Classical spins with Kitaev and off-diagonal terms on the fcc lattice, with J₁, K₁, Γ₁ and J₂

The infinite fcc lattice consists of the integer points (x, y, z) with x + y + z even, with metric R² = x² + y² + z². Each site has a classical unit vector S in three dimensions, and each pair of class 1 has the energy J₁ S·S′ + K₁ S_γS′_γ − Γ₁ n_αn_β(S_αS′_β + S_βS′_α) and each pair of class 2 has the energy J₂ S·S′. For the separation (x, y, z) from S to S′, n is the shortest integer vector along it, γ is the axis on which n vanishes, and α, β are the axes on which n is not zero.

class | R² | example | pairs per site
1 | 2 | (0,0,0) to (1,1,0) | 6
2 | 4 | (0,0,0) to (2,0,0) | 3

Bound the ground-state energy per site, E₀, for (J₁, K₁, Γ₁, J₂) = (4, −3, −3, −2), (−2, 5, 6, −3), (6, 1, 4, −1) and (−4, 4, −1, −1).

Decimal bounds are rounded outwards (lower ones down, upper ones up). Gaps come from the printed bounds.

The Luttinger–Tisza method relaxes |S| = 1 on every site to ⟨|S|²⟩ = 1 on average. The energy is then a quadratic form in Fourier modes, so E₀ ≥ min λ(k), where λ is the lowest eigenvalue of Λ = ½ Σ M e^(ik·r), summed over the separations r, with M the matrix of a bond S·MS′. Here k·r = ux + vy + wz. The nonzero upper entries are
Λ(x,x) = 2J₁(cos u cos v + cos u cos w + cos v cos w) + 2K₁ cos v cos w + J₂(cos 2u + cos 2v + cos 2w)
Λ(x,y) = 2Γ₁ sin u sin v
Λ(x,z) = 2Γ₁ sin u sin w
Λ(y,y) = 2J₁(cos u cos v + cos u cos w + cos v cos w) + 2K₁ cos u cos w + J₂(cos 2u + cos 2v + cos 2w)
Λ(y,z) = 2Γ₁ sin v sin w
Λ(z,z) = 2J₁(cos u cos v + cos u cos w + cos v cos w) + 2K₁ cos u cos v + J₂(cos 2u + cos 2v + cos 2w)

Symmetric points of the zone, with some exact eigenvalues, are:
k₁ = (0°, 0°, 0°): 6J₁ + 2K₁ + 3J₂ (×3)
k₂ = (180°, 0°, 0°): 3J₂ − 2J₁ − 2K₁ (×2), 2K₁ + 3J₂ − 2J₁
k₃ = (180°, 90°, 0°): J₂ − 2J₁ − 2K₁, J₂ − 2J₁ (×2)
k₄ = (90°, 90°, 90°): −2Γ₁ − 3J₂ (×2), 4Γ₁ − 3J₂

For (4, −3, −3, −2), the largest singular value of M is 7 in class 1 and 2 in class 2, so term by term E₀ ≥ −6·7 − 3·2 = −48.
In floating point, λ = 12, −20, −10, −6 at the symmetric points. The least found is −20, at k₂. A grid of N steps along each reciprocal period misses at most B(2π/N)²/8, where B sums bounds on Λ's second derivatives in those phases. With B = 63, the grids N = 8, 64, 8192 (refined only where needed, in interval arithmetic) each have the least λ = −20, and so prove E₀ ≥ −24.9, −20.076, −20.0001, in 0.3 s.
Collinear spins with periods (1,0,1), (1,0,−1), (0,2,0), pointing along [0,−1,0] at (0,0,0); [0,1,0] at (1,1,0), have energies per site, coupling by coupling, of (−8, −6, 0, −6) and E = −20. So −20.0001 ≤ E₀ ≤ −20. Relative to the size of the upper bound, the gaps were 140% (terms) and 0.00050% (Luttinger–Tisza, all from the grid and rounding).

For (−2, 5, 6, −3), the largest singular value of M is 8 in class 1 and 3 in class 2, so term by term E₀ ≥ −6·8 − 3·3 = −57.
Here λ = −11, −15, −9, −3 at the symmetric points. The least found is −15, at k₂. With B = 84, the grids N = 8, 64, 8192 each have the least λ = −15, and so prove E₀ ≥ −21.5, −15.11, −15.0001, in 0.4 s.
Collinear spins with periods (1,0,1), (1,0,−1), (0,2,0), pointing along [0,0,−1] at (0,0,0); [0,0,1] at (1,1,0), have energies (4, −10, 0, −9) and E = −15. So −15.0001 ≤ E₀ ≤ −15. The gaps were 280% (terms) and 0.00067% (Luttinger–Tisza, all from the grid and rounding).

For (6, 1, 4, −1), the largest singular value of M is 10 in class 1 and 1 in class 2, so term by term E₀ ≥ −6·10 − 3·1 = −63.
Here λ = 35, −17, −15, −5 at the symmetric points. The least found is −17.5625, at k = (180°, 35.7°, 35.7°). With B = 90, the grids N = 8, 64, 8192 have the least λ = −17.3848, −17.5567, −17.5625, and so prove E₀ ≥ −24.4, −17.67, −17.5626, in 2 s. The eigenvector there is linearly polarized.
Coplanar spins, optimized in the 8-site cell with periods (1,0,1), (0,2,0), (4,0,−4) (directions not listed), have energies (−11.93738, −1.96639, −0.22078, −2.88642) and E ≤ −17.0109. So −17.5626 ≤ E₀ ≤ −17.0109. The gaps were 270% (terms) and 3.2% (Luttinger–Tisza).

For (−4, 4, −1, −1), the largest singular value of M is 5 in class 1 and 1 in class 2, so term by term E₀ ≥ −6·5 − 3·1 = −33.
Here λ = −19, −3, −1, −1 at the symmetric points. The least found is −19, at k₁. With B = 39, the grids N = 8, 64, 8192 each have the least λ = −19, and so prove E₀ ≥ −22.1, −19.047, −19.0001, in 0.1 s.
Parallel spins along (0,0,−1) have energies (−24, 8, 0, −3) and E = −19. So −19.0001 ≤ E₀ ≤ −19. The gaps were 74% (terms) and 0.00053% (Luttinger–Tisza, all from the grid and rounding).